Weighted clusters for the spin-1/2 XXZ model on the bond-decorated NbO net, Δ = 0.5

Spins 1/2 sit on the infinite NbO net with an extra site on every bond. Its 3D cell has nine sites (A1 to A3, B1 to B6), and B6(0,0,1) is B6 shifted by (0,0,1) cells. Each cell's twelve bonds are equivalent, with J = 1: A1–B1, A1–B2, A1–B3, A1–B6(0,0,1), A2–B1, A2–B3(1,1,0), A2–B4, A2–B5(0,1,1), A3–B2(1,0,0), A3–B4, A3–B5, A3–B6.
H = Σ J (SˣᵢSˣⱼ + SʸᵢSʸⱼ + Δ SᶻᵢSᶻⱼ) counts each bond once, with Δ = 0.5 and ħ = 1. Bound the ground-state energy per site, e.

Bounds are rounded outwards (lower ones down, upper ones up). Unless stated otherwise, gaps and percentages come from the printed numbers.

Let t be the mean of ⟨SˣSˣ + SʸSʸ⟩ over the bonds and z that of ⟨SᶻSᶻ⟩ over the bonds. Then e = (4/3)t + (2/3)z. One bond splits by its total Sᶻ, with levels −0.625, 0.375, 0.125. Term by term, e ≥ −(4/3) × 0.625 > −0.8334.

Any state bounds e from above. These repeat a unit along the given cell vectors, perhaps with commuting or disjoint gates on top, so that interval arithmetic can evaluate them on the infinite lattice.
optimized unit | repeated by | e ≤
nine unentangled spins | (1,0,0) (0,1,0) (0,0,1) | −0.3333
nine spins with 12 commuting gates exp(−iθSᶻSᶻ), one a bond, in local axes | (1,0,0) (0,1,0) (0,0,1) | −0.4150
one 16-site and one 11-site cluster | (1,1,3) (1,0,0) (0,1,0) | −0.3948
one 14-site and one 13-site cluster joined by five 4-site and one 3-site gate | (1,1,−1) (1,0,1) (0,1,1) | −0.4191

For Anderson's cluster bound, spread one cell's total couplings, 12 for t and 6 for z, over the matching terms in a cluster, to make an operator W. Averaged over its symmetry copies, ⟨W⟩ = 9e in the ground state, so e ≥ λ/9 for its lowest eigenvalue λ. The weights can be tuned, and other terms added with weights that cancel over equivalent places, since neither changes that average. These are six of 44 clusters tried with tuned weights, each the best trade-off of bound and simplicity in its size range, except IV, picked as a weaker contrast:
I, A1 with its four neighbours: A1, B1, B2, B3, B6(0,0,1)
II, A1 with its four neighbours and two further sites: A1, B1, B3, B2, B6(0,0,1), A3(−1,0,0), A3(0,0,1)
III, B1 with its two neighbours and six further sites: B1, A1, A2, B3, B3(1,1,0), B2, B4, B6(0,0,1), B5(0,1,1)
IV, A1 with its four neighbours and four further sites: A1, B1, B2, B3, B6(0,0,1), A2, A3(−1,0,0), A3(0,0,1), A2(−1,−1,0)
V, A1 with its four neighbours and seven further sites: A1, B1, B3, B2, B6(0,0,1), A2(−1,−1,0), A2, A3(−1,0,0), A3(0,0,1), B1(−1,−1,0), B4(−1,−1,0), B5(−1,0,1)
VI, B1 with its two neighbours and eleven further sites: B1, A1, A2, B3, B2, B6(0,0,1), B3(1,1,0), B4, B5(0,1,1), A3(−1,0,0), A3(0,0,1), A3, A3(0,1,1), A2(−1,−1,0)

The table has certified lower bounds on e, with the number of free weights in brackets. The gap is from a row's best bound to the best trial state's energy, relative to that energy's magnitude, 0.4191.
cluster | sites | bonds | equal weights | tuned weights | added pair terms | added four-site terms | gap | seconds
I | 5 | 4 | −0.4521 | none free | none free | none free | 7.9% | <0.1
II | 7 | 6 | −0.5087 | −0.4466 (4) | −0.4456 (6) | −0.4456 (14) | 6.3% | 0.4
III | 9 | 8 | −0.4441 | −0.4390 (4) | −0.4341 (8) | −0.4338 (27) | 3.5% | 1
IV | 9 | 8 | −0.5220 | −0.4418 (2) | none free | none free | 5.4% | 0.6
V | 12 | 11 | −0.4914 | −0.4356 (14) | −0.4299 (50) | not run | 2.6% | 10
VI | 14 | 13 | −0.5135 | −0.4343 (16) | −0.4290 (68) | not run | 2.4% | 48
On VI, tuned weights close 84% of the gap from −0.5135 and added pair terms 5.6%.

Number the sites of V from 1 to 12. Each row's terms share its weight evenly.
for | terms | equal weight | mean in a ground state of that W | tuned weight
t | 1–2 | 12/11 | −0.188 | 1.59
t | 1–3 | 12/11 | −0.350 | 2.83
t | 1–4, 1–5 | 24/11 | −0.188 | 3.22
t | 2–7 | 12/11 | −0.454 | 0.03
t | 3–6 | 12/11 | −0.215 | 2.34
t | 4–8, 5–9 | 24/11 | −0.454 | 0.07
t | 6–10 | 12/11 | −0.319 | 0.64
t | 6–11, 6–12 | 24/11 | −0.319 | 1.28
z | 1–2 | 6/11 | −0.057 | 0.97
z | 1–3 | 6/11 | −0.134 | 0.3
z | 1–4, 1–5 | 12/11 | −0.057 | 1.9
z | 2–7 | 6/11 | −0.212 | 0.31
z | 3–6 | 6/11 | −0.051 | −0.35
z | 4–8, 5–9 | 12/11 | −0.212 | 0.63
z | 6–10 | 6/11 | −0.074 | 0.75
z | 6–11, 6–12 | 12/11 | −0.074 | 1.49
Equal weights let t be −0.454 on 4–8 but −0.188 on the equivalent 1–4. Tuning gives these two terms the weights 0.035 and 1.6, and both means become −0.291 in a mixture of the tuned W's lowest states. For total Sᶻ = 0, 1, 2, 3, 4, W's lowest levels are −3.9202, −3.9203, −3.8848, −3.7173, −3.3011, and no other sector goes below the least of them. With these rounded weights, interval Cholesky factorization proves W ≥ −3.9203, so e ≥ −0.4356.

That optimum still tells apart operators that the lattice makes equivalent. Added terms equalize the sets (a), (b) and (c) in turn, each the best of up to four tried, using eight of the 36 further free weights.
set | added terms | mean just before its turn | weight
(a) | SˣSˣ + SʸSʸ on 6–8, 6–9 | 0.191 | −0.069
(a) | SˣSˣ + SʸSʸ on 7–8, 7–9 | 0.260 | 0.069
(b) | SˣSˣ + SʸSʸ on 1–11, 1–12 | −0.193 | 1.203
(b) | SˣSˣ + SʸSʸ on 2–8, 2–9 | −0.226 | −0.266
(b) | SˣSˣ + SʸSʸ on 3–8, 3–9 | −0.214 | −0.373
(b) | SˣSˣ + SʸSʸ on 4–6, 5–6 | −0.198 | −0.204
(b) | SˣSˣ + SʸSʸ on 4–7, 5–7 | −0.232 | −0.36
(c) | SˣSˣ + SʸSʸ on 1–10 | −0.190 | 0.617
(c) | SˣSˣ + SʸSʸ on 2–6 | −0.210 | 0.002
(c) | SˣSˣ + SʸSʸ on 3–7 | −0.220 | −0.195
(c) | SˣSˣ + SʸSʸ on 4–9, 5–8 | −0.234 | −0.424
The 16 earlier weights are now 2.655, 2.086, 5.028, 0.763, 0.109, 1.305, 0.016, 0.038, 1.479, 1.741, 2.966, −0.319, 0.276, −0.553, 0.141, 0.269. With this rounding, W ≥ −3.8898, so e ≥ −0.4322, a gain of 0.0034. With unrounded weights, the three steps bring 9%, 37% and 54% of the gain. The table's −0.4299 comes from a separate certificate, with all 50 free weights tuned to seven decimals.

The best lower bound is the table's entry for VI with added pair terms, whose certificate isn't printed. So −0.4290 ≤ e ≤ −0.4191, which is 0.0858 to 0.0957 below the unentangled state's −0.3333. Quantum Monte Carlo on 576 sites at temperature 1/40 gives an uncertified −0.4212 ± 0.0001, 79% of the way from the lower bound to the upper.
uncertified mean | optimum of cluster VI | best trial state | difference × coefficient in e
t | −0.2867 | −0.2780 | 0.0116
z | −0.0699 | −0.0726 | −0.0018
The last column adds up to 0.0098, which differs from cluster VI's gap of 0.0099 owing to rounding.

Retuning cluster V, without added terms, at other values of Δ gives these bounds, beside its uncertified means:
Δ | e ≥ | t | z
−0.1 | −0.3840 | −0.29 | −0.06
0.1 | −0.3999 | −0.29 | −0.06
0.3 | −0.4172 | −0.29 | −0.07
0.7 | −0.4558 | −0.29 | −0.08
0.9 | −0.4787 | −0.28 | −0.09
1.3 | −0.5564 | −0.18 | −0.18
Used as a trial state at another Δ, the original ground state has energy e + ((4/3)z)(Δ − 0.5), which can't be below that row's bound. Since e ≤ −0.4191, Δ = 0.9 gives z ≥ (−0.4787 + 0.4191)/(8/15) ≥ −0.112 and Δ = −0.1 gives z ≤ (−0.3840 + 0.4191)/(−0.8) ≤ −0.043.